Model of an ion on its second red and first blue sidebands with a Stark term: which of two sectors lies lower

A doublet (σz = ±1, σ₊ = σ₋† = |↑⟩⟨↓|) couples to an untruncated oscillator a. In units of a's quantum,
H = a†a + 0.1σz + 0.1σz a†a + 0.2(a²σ₊ + a†²σ₋) + 0.6(a†σ₊ + aσ₋).
E₁ is the lowest energy among the states that H connects to |0,↓⟩ (no quanta), and E₂ the same for |0,↑⟩. Enclose E₂ − E₁.

Bounds are rounded outwards (lower ones down, upper ones up), and pivots are rounded down. Gaps come from the printed numbers.

First sector. a²σ₊ annihilates |0,↓⟩, and a†σ₊ and a†²σ₋ alternately generate |0,↓⟩, |1,↑⟩, |3,↓⟩, |4,↑⟩, |6,↓⟩, …. In this chain d(n) = ⟨n|H|n⟩ and β(n) = ⟨n−1|H|n⟩², counting sites from 0.
|3j,↓⟩: d(2j) = 3j − 0.1 − 0.1(3j) = 2.7j − 0.1, β(2j) = 0.04(3j)(3j−1).
|3j+1,↑⟩: d(2j+1) = (3j+1) + 0.1 + 0.1(3j+1) = 3.3j + 1.2, β(2j+1) = 0.36(3j+1).
Thus d = −0.1, 1.2, 2.6, 4.5, 5.3, 7.8, 8, 11.1, … and β = 0, 0.36, 0.24, 1.44, 1.2, 2.52, 2.88, 3.6, ….

Second sector. aσ₋ annihilates |0,↑⟩, and a†²σ₋ and a†σ₊ alternately generate |0,↑⟩, |2,↓⟩, |3,↑⟩, |5,↓⟩, |6,↑⟩, ….
|3j,↑⟩: d(2j) = 3j + 0.1 + 0.1(3j) = 3.3j + 0.1, β(2j) = 0.36(3j).
|3j+2,↓⟩: d(2j+1) = (3j+2) − 0.1 − 0.1(3j+2) = 2.7j + 1.7, β(2j+1) = 0.04(3j+2)(3j+1).
Thus d = 0.1, 1.7, 3.4, 4.4, 6.7, 7.1, 10, 9.8, … and β = 0, 0.08, 1.08, 0.8, 2.16, 2.24, 3.24, 4.4, ….

In the first sector, ψ = (50, −21, 4, −1) has Σψ² = 2958 and Σdψ² = −250 + 529.2 + 41.6 + 4.5 = 325.3, and the links subtract 2(1050√0.36 + 84√0.24 + 4√1.44) ≥ 1351.9, so ⟨H⟩ ≤ (325.3 − 1351.9)/2958 ≤ −0.347. For any weight q > 0, a link can lower the energy by at most qψ(n)² + (β/q)ψ(n−1)², by a completed square. So H ≥ diag R, with R(n) = d(n) − q(n) − β(n+1)/q(n+1) and q(0) = 0. In the second sector, q(2j) = 0.64(3j) and q(2j+1) = 0.64(3j+2) give
R(2j) = 3.3j + 0.1 − 0.64(3j) − 0.0625(3j+1) = 1.1925j + 0.0375,
R(2j+1) = 2.7j + 1.7 − 0.64(3j+2) − 0.5625 = 0.78j − 0.1425.
Beyond site 3, R(n) ≥ R(5) = 1.4175 ≥ x = 0.038, so there the pivots of H − x, eliminated inwards by p(n) = d(n) − x − β(n+1)/p(n+1), are at least q(n). From q(4) = 3.84, rounding down:
p(3): 4.362 − 2.16/3.84 → 3.799
p(2): 3.362 − 0.8/3.799 → 3.151
p(1): 1.662 − 1.08/3.151 → 1.319
p(0): 0.062 − 0.08/1.319 → 0.001
All are positive, so E₂ ≥ 0.038 > −0.347 ≥ E₁.

Conversely, for E₂, ψ = (20, −4, 1) has Σψ² = 417 and Σdψ² = 40 + 27.2 + 3.4 = 70.6, and the links subtract 2(80√0.08 + 4√1.08) ≥ 53.56, so ⟨H⟩ ≤ (70.6 − 53.56)/417 ≤ 0.041. For E₁, q(2j) = 0.8(3j) and q(2j+1) = 0.8(3j+1) give
R(2j) = 2.7j − 0.1 − 0.8(3j) − 0.45 = 0.3j − 0.55,
R(2j+1) = 3.3j + 1.2 − 0.8(3j+1) − 0.05(3j+2) = 0.75j + 0.3.
Beyond site 3, R(n) ≥ R(4) = 0.05 ≥ x = −0.349, and from q(4) = 4.8:
p(3): 4.849 − 1.2/4.8 → 4.599
p(2): 2.949 − 1.44/4.599 → 2.635
p(1): 1.549 − 0.24/2.635 → 1.457
p(0): 0.249 − 0.36/1.457 → 0.001
Hence 0.385 ≤ E₂ − E₁ ≤ 0.041 + 0.349 = 0.39.

With more digits, and the two gaps' sum relative to the splitting of about 0.387:
last site kept | E₁ | E₂ | both gaps/splitting | decided | time
1 | [−0.349, −0.334] | [0.027, 0.052] | 0.10 | yes | 6 ms
2 | [−0.3480, −0.3458] | [0.0391, 0.0403] | 0.0088 | yes | 7 ms
3 | [−0.347233, −0.347152] | [0.03929, 0.03943] | 5.7e-4 | yes | 5 ms
4 | [−0.3472265, −0.3472202] | [0.0393490, 0.0393544] | 3.0e-5 | yes | 4 ms
So 0.386569 ≤ E₂ − E₁ ≤ 0.386581 from the last row, against 0.2 without the coupling. The last row's upper states have ⟨a†a⟩ ≈ 0.161 and ⟨σz⟩ ≈ −0.711, against ⟨a†a⟩ ≈ 0.103 and ⟨σz⟩ ≈ 0.912 (uncertified).

With the couplings scaled by λ:
λ | E₂ − E₁
0.25 | [0.213, 0.214]
0.5 | [0.253, 0.254]
0.75 | [0.314, 0.315]
1 | [0.386, 0.387]
1.25 | [0.461, 0.462]
1.5 | [0.523, 0.524]
2 | [0.515, 0.516]